Sharing the kinetic energy among the terms of the potential 10 ln r + r^(3/2) in four dimensions

In the continuum in four dimensions, H = −∇² + V(r) (ħ = 1, mass ½), with V(r) = 10 ln r + r^(3/2). Bound the lowest level E for ℓ = 0, ℓ = 2 and ℓ = 4 by splitting H into two one-term problems. Errors, in brackets, are relative to the kinetic energy.

Bounds are rounded outwards (lower ones down, upper ones up), and the scaled levels ε are rounded down. Errors come from the printed numbers.

Give each term a share x of T = −∇². The lowest level of a sum is at least the sum of the lowest levels, which by scaling are 10[ε − ½ ln(10/x)] for 10 ln r and x^(3/7) ε for r^(3/2). Each ε is the level for coefficients of unit size. It depends on λ, where the centrifugal term is (λ² − ¼)/r². Validated node counts bound ε from below. The best shares make ⟨T⟩ equal in the pieces' own ground states. Next, λ²/r² can have its own shares y, so that a piece's kinetic part is proportional to x(−d²/dr² − 1/(4r²)) + yλ²/r², and its own λ is λ√(y/x). The best y make the pieces agree on ⟨1/r²⟩ too. Moments are uncertified, as is a piece's slack, which is its energy in the true state minus its lowest level. Errors are measured from the middle of the true level's interval.

For ℓ = 0, λ = 1, and the true level has 3.14001 < E < 3.14002, ⟨T⟩ ≈ 5.57 and ⟨1/r²⟩ ≈ 3.19. With ε = 1.38618 and 3.49335, equal shares give −1.117 + 2.596, or E ≥ 1.47 (30%), and ⟨T⟩ ≈ 10.0 and 2.22. Shares 0.899 and 0.101 give 1.8165 + 1.3077, or E ≥ 3.124 (0.29%), with ⟨T⟩ ≈ 5.56 and 5.55, and ⟨1/r²⟩ ≈ 3.23 and 2.85. With both kinds of share:
term | x | y | own λ | ε | level | ⟨1/r²⟩ | share of slack
10 ln r | 0.87 | 0.9196 | 1.0281 | 1.40236 | 1.81436 | 3.19 | 16%
r^(3/2) | 0.13 | 0.0804 | 0.78642 | 3.1618 | 1.31885 | 3.19 | 84%
This sums to E ≥ 3.1332 (0.12%), so y removes 57% of the error. The radial function exp(−½(r/b)²) has ⟨H⟩ ≈ 2/b² + 2.11392 + 10 ln b + 1.60836b^(3/2). At b = 0.6 that is 5.556 − 2.994 + 0.747, so E ≤ 3.31 (3.1%). The radial function exp(−½(r/b)^1.5) has ⟨H⟩ ≈ 1.038641/b² + 5.21177 + 10 ln b + 2.66667b^(3/2). At b = 0.432 that is 5.56542 − 3.18153 + 0.75717, so E ≤ 3.1411 (0.019%).

For ℓ = 2, λ = 3, and the true level has 12.190851 < E < 12.190852, ⟨T⟩ ≈ 6.46 and ⟨1/r²⟩ ≈ 0.571. With ε = 2.15784 and 6.4089, equal shares give 6.600 + 4.762, or E ≥ 11.36 (13%), and ⟨T⟩ ≈ 10.0 and 4.08. Shares 0.775 and 0.225 give 8.7910 + 3.3818, or E ≥ 12.172 (0.29%), with ⟨T⟩ ≈ 6.45 and 6.44, and ⟨1/r²⟩ ≈ 0.579 and 0.545. With both kinds of share:
term | x | y | own λ | ε | level | ⟨1/r²⟩
10 ln r | 0.69 | 0.796 | 3.2222 | 2.21594 | 8.79116 | 0.571
r^(3/2) | 0.31 | 0.204 | 2.4336 | 5.61069 | 3.39648 | 0.572
This sums to E ≥ 12.1876 (0.050%), so y removes 83% of the error. The radial function r² exp(−½(r/b)^1.5) has ⟨H⟩ ≈ 1.682077/b² + 10.51538 + 10 ln b + 5.3333333b^(3/2). At b = 0.51 that is 6.467040 + 3.781934 + 1.942469, so E ≤ 12.19145 (0.0093%).

For ℓ = 4, λ = 5, and the true level has 18.055376 < E < 18.055377, ⟨T⟩ ≈ 7.42 and ⟨1/r²⟩ ≈ 0.256. With ε = 2.58871 and 9.1124, equal shares give 10.908 + 6.770, or E ≥ 17.67 (5.2%), and ⟨T⟩ ≈ 10.0 and 5.80. Shares 0.674 and 0.326 give 12.4015 + 5.6365, or E ≥ 18.038 (0.23%), with ⟨T⟩ ≈ 7.42 and 7.41, and ⟨1/r²⟩ ≈ 0.260 and 0.250. With both kinds of share:
term | x | y | own λ | ε | level | ⟨1/r²⟩
10 ln r | 0.56 | 0.691 | 5.5541 | 2.6813 | 12.40098 | 0.257
r^(3/2) | 0.44 | 0.309 | 4.1901 | 8.03621 | 5.65256 | 0.256
This sums to E ≥ 18.0535 (0.025%), so y removes 89% of the error. The radial function r⁴ exp(−½(r/b)^1.6) has ⟨H⟩ ≈ 2.864906/b² + 12.167234 + 10 ln b + 6.587288b^(3/2). At b = 0.621 that is 7.428946 + 7.402992 + 3.223622, so E ≤ 18.05556 (0.0025%).